Quantum bond vibrations in a C₁₆H₁₂ skeleton with one five-membered ring, one six-membered ring and one seven-membered ring

In a Su–Schrieffer–Heeger model without Coulomb terms, 16 π electrons in all, each of spin ½, move on 16 carbon atoms, bonded along 1–2–3–4–5–6–7–1, 2–16–15–14–3, 4–8–9–10–11–12–13–8. The one-electron matrix h has −t on each of the 18 bonds, and each t is the coordinate of its own untruncated oscillator, with the potential (t − 1)²/κ and the quantum ω. In units of an unstrained bond's hopping, κ = 1 and ω = 0.05. Enclose the ground energy E, counted from the free oscillators' zero-point energy.

Bounds are rounded outwards (lower ones down, upper ones up), and both terms of a bond's energy are rounded so as to lower it. The tables' gaps come from the printed numbers.

At t = 1, det(x + h) = (x − 1)²(x + 1)(x + 2)(x¹² − x¹¹ − 14x¹⁰ + 12x⁹ + 72x⁸ − 50x⁷ − 169x⁶ + 87x⁵ + 180x⁴ − 58x³ − 73x² + 11x + 8). The occupied Hückel levels are −2.413, −2.064, −1.660, −1.485, −1.000, −1.000, −0.800, −0.466, which before rounding give −21.778. A Lewis structure that doubles 1–7, 2–16, 3–4, 5–6, 8–13, 9–10, 11–12, 14–15, at t = 2, gives E ≤ −8·3 = −24.

At any geometry the electrons' energy is at least −tr|X|, with X = h − μ, and tr|X| ≤ tr(A + XA⁻¹X)/2 for every matrix A > 0. That is quadratic in the t's, so H lies above a set of softened harmonic oscillators. For μ = 0 and a diagonal A, each atom adds −A/2. A bond gains −ct², with c the mean of 1/A on its two atoms, and its ground energy is −c/(1 − κc) + (ω/2)(√(1 − κc) − 1).
A = 2.5, as in McClelland's bound, gives E ≥ −16·1.25 − 18(0.6667 + 0.0057) = −32.1032. Better, take A = 2.4 on the twelve atoms with two bonds and 2.8 on the four atoms with three bonds:
nine bonds of type 2–2: c = 5/12, 1 − κc = 7/12, energy −0.7143 − 0.006
six bonds of type 2–3: c = 65/168, 1 − κc = 103/168, energy −0.6311 − 0.0055
three bonds of type 3–3: c = 5/14, 1 − κc = 9/14, energy −0.5556 − 0.005
So E ≥ −(12·2.4 + 4·2.8)/2 − 9·0.7203 − 6·0.6366 − 3·0.5606 = −31.9841.

From above, relaxing the bonds to t = 1 + κp, with p the bond order, moves the levels to −3.76, −3.35, −2.72, −2.40, −1.68, −1.63, −1.27, −0.80, at an elastic cost of 6.741. From the unrounded levels, that determinant gives E ≤ −28.499, and mixing in states with one phonon and one electron–hole pair gives E ≤ −28.538 (40 ms). The unrounded levels' HOMO–LUMO gap goes from 0.801 to 1.390. The tables give upper minus lower bound relative to the upper bound's gain over Hückel, here 6.760. The choice A = |X|, with μ at the Fermi level, makes the inequality exact at one geometry. At the relaxed one its diagonal is 2.08, 2.39, 2.36, 2.34, 2.11, 2.12, 2.14, 2.48, 2.16, 2.23, 2.19, 2.23, 2.16, 2.06, 2.15, 2.05. The first two rows are worked above, and each later bound is a separate certificate with a full matrix A.
A | E ≥ | gap
a number | −32.1032 | 53%
by number of bonds | −31.9841 | 51%
|X| with every t ≈ 1.60 | −28.814 | 4.1%
|X| at the relaxed geometry | −28.671 | 2.0%
optimized (0.1 s) | −28.668 | 1.9%

At the relaxed geometry the comparison potential touches the true one and is convex, so for classical nuclei that geometry is the global minimum (to 10⁻⁶ in energy). The optimized A leaves frequencies of 0.39 to 0.80 times ω. Against the determinant it loses 0.169, 1.4% of that in the potential's minimum and 98.6% in zero-point energy, while the phonon admixture gains 0.039. Uncertified:
bonds | Hückel p | relaxed t | mean t in the lower bound
1–2 | 0.58 | 1.58 | 1.57
1–7 | 0.67 | 1.68 | 1.68
2–3 | 0.41 | 1.36 | 1.37
2–16 | 0.59 | 1.61 | 1.60
3–4 | 0.54 | 1.56 | 1.55
3–14 | 0.61 | 1.62 | 1.61
4–5 | 0.61 | 1.61 | 1.61
4–8 | 0.40 | 1.34 | 1.34
5–6 | 0.66 | 1.67 | 1.66
6–7 | 0.63 | 1.62 | 1.61
8–9, 8–13 | 0.61 | 1.62 | 1.62
9–10, 12–13 | 0.68 | 1.68 | 1.68
10–11, 11–12 | 0.66 | 1.66 | 1.65
14–15 | 0.65 | 1.65 | 1.65
15–16 | 0.66 | 1.65 | 1.65

one change | range of relaxed t | E ≥, relaxed A | E ≥, optimized A | E ≤ | gap
ω = 0.03 | as above | −28.603 | −28.602 | −28.523 | 1.2%
ω = 0.3 | as above | −29.524 | −29.454 | −28.705 | 11%
ω = 0.5 | as above | −30.206 | −30.038 | −28.816 | 17%
ω = 1 | as above | −31.911 | −31.394 | −29.038 | 32%
κ = 0.1 | 1.04 to 1.07 | −22.470 | −22.470 | −22.453 | 2.5%
κ = 0.2 | 1.08 to 1.14 | −23.161 | −23.160 | −23.130 | 2.2%
κ = 0.3 | 1.11 to 1.20 | −23.851 | −23.850 | −23.806 | 2.2%
κ = 1.2 | 1.39 to 1.82 | −30.050 | −30.045 | −29.891 | 1.9%
κ = 1.5 | 1.47 to 2.09 | unstable | −32.119 | −31.923 | 1.9%